An electron and a repulsive charge in a spherical cavity: hypervirial bounds

In effective atomic units, H = −½∇² + 1/r acts in the 3D continuum region r < 3, with ψ = 0 at r = 3. Use moments of the density to locate E, the lowest level with ℓ = 2, and its force on the wall at r = R = 3, meaning −∂E/∂R at fixed potential. Levels are counted within that sector.

Bounds, including intermediate ones, are rounded outwards (lower ones down, upper ones up), and the e at which the search starts is rounded down. Gaps come from the printed numbers.

With r = 3x and e = 18E, u = r × (radial function) obeys −u″ + Qu = eu, where Q = 6/x² + 6/x. Let ∫u² dx = 1 and w = u′(1)². For g(0) = 0, the commutator with g∂ + ∂g gives ⟨Dg⟩ = g(1)w, where Dg = ½g‴ + 2(e − Q)g′ − Q′g. So
  g = x: w = 2e − 6⟨1/x⟩
  g = x²: w = 4e⟨x⟩ − 12⟨1/x⟩ − 18
  g = x³: w = 6e⟨x²⟩ − 21 − 30⟨x⟩
  g = x⁴: w = 8e⟨x³⟩ − 24⟨x⟩ − 42⟨x²⟩
  g = x⁵: w = 10e⟨x⁴⟩ − 18⟨x²⟩ − 54⟨x³⟩
  g = x⁶: w = 12e⟨x⁵⟩ − 66⟨x⁴⟩
  g = x⁷: w = 14e⟨x⁶⟩ + 33⟨x⁴⟩ − 78⟨x⁵⟩
  g = x⁸: w = 16e⟨x⁷⟩ + 84⟨x⁵⟩ − 90⟨x⁶⟩
If Dg > 0 inside and g(1) ≤ 0, the two sides have opposite signs, so no level has that e. Dg is linear in e, so checking two energies excludes all between. The windows below are placed knowing the levels, from local-energy bounds.

Since 1/r ≥ 1/3, and the lowest level without it is at least 1.845, E ≥ 2.178. The search therefore starts at e = 39.

g = 11x − 6x² − 456x³ + 2595x⁴ − 6320x⁵ + 7722x⁶ − 4635x⁷ + 1089x⁸ has g(1) = 0 and
  x·Dg = e(22x − 24x² − 2736x³ + 20760x⁴ − 63200x⁵ + 92664x⁶ − 64890x⁷ + 17424x⁸) + 6 + 9684x − 48600x² + 4770x³ + 341280x⁴ − 662607x⁵ + 453006x⁶ − 98010x⁷.
At e = 39 that is 6 + 10542x − 49536x² − 101934x³ + 1150920x⁴ − 3127407x⁵ + 4066902x⁶ − 2628720x⁷ + 679536x⁸, which stays above 2.5 on 0 < x < 1, coming closest near x = 0.89.
At e = 40.5 that is 6 + 10575x − 49572x² − 106038x³ + 1182060x⁴ − 3222207x⁵ + 4205898x⁶ − 2726055x⁷ + 705672x⁸, which stays above 1.1 on 0 < x < 1, coming closest near x = 0.69.
This excludes 39 ≤ e ≤ 40.5.

g = 2x − 28x² + 171x³ − 566x⁴ + 1060x⁵ − 1113x⁶ + 609x⁷ − 135x⁸ has g(1) = 0 and
  x·Dg = e(4x − 112x² + 1026x³ − 4528x⁴ + 10600x⁵ − 13356x⁶ + 8526x⁷ − 2160x⁸) + 324 − 3087x + 8454x² + 4692x³ − 57240x⁴ + 93555x⁵ − 58842x⁶ + 12150x⁷.
At e = 56 that is 324 − 2863x + 2182x² + 62148x³ − 310808x⁴ + 687155x⁵ − 806778x⁶ + 489606x⁷ − 120960x⁸, which stays above 0.79 on 0 < x < 1, coming closest near x = 0.55.
At e = 66 that is 324 − 2823x + 1062x² + 72408x³ − 356088x⁴ + 793155x⁵ − 940338x⁶ + 574866x⁷ − 142560x⁸, which stays above 0.74 on 0 < x < 1, coming closest near x = 0.84.
This excludes 56 ≤ e ≤ 66.

Local-energy bounds show that the lowest level is the only one between e = 40.5 and 56, with the next Δ ≈ 51.9 higher. For each degree of g, linear programs extend chains of excluded windows inwards from those two values until the steps become small, each aimed part of the way to the known level and checked exactly. On what is left, any g with g(1) = 1 puts w between the extremes of Dg.
degree | new windows | e ≥ | e ≤ | gap/Δ | w ≥ | w ≤ | seconds
4 | 0 | 40 | 56 | 0.31 | 71 | 102 | 0.06
6 | 0 | 40 | 56 | 0.31 | 71 | 102 | 0.08
8 | 8 | 40.9 | 44.5 | 0.069 | 72.6 | 79.3 | 0.2
10 | 11 | 42.72 | 43.30 | 0.011 | 75.9 | 77.0 | 0.3
12 | 13 | 42.844 | 42.912 | 0.0013 | 76.13 | 76.27 | 0.5
14 | 14 | 42.8904 | 42.8950 | 8.9e-5 | 76.2249 | 76.2334 | 0.7
The best of these give 2.38280 ≤ E ≤ 2.38306, and the force w/(2R³) = w/54 lies between 1.41157 and 1.41173.

The eigenfunction has e ≈ 42.89, ⟨1/x⟩ ≈ 1.593, ⟨x⟩ ≈ 0.6606 and ⟨x²⟩ ≈ 0.4548 (uncertified), so the first relation reads w ≈ 85.78 − 9.56 ≈ 76.2.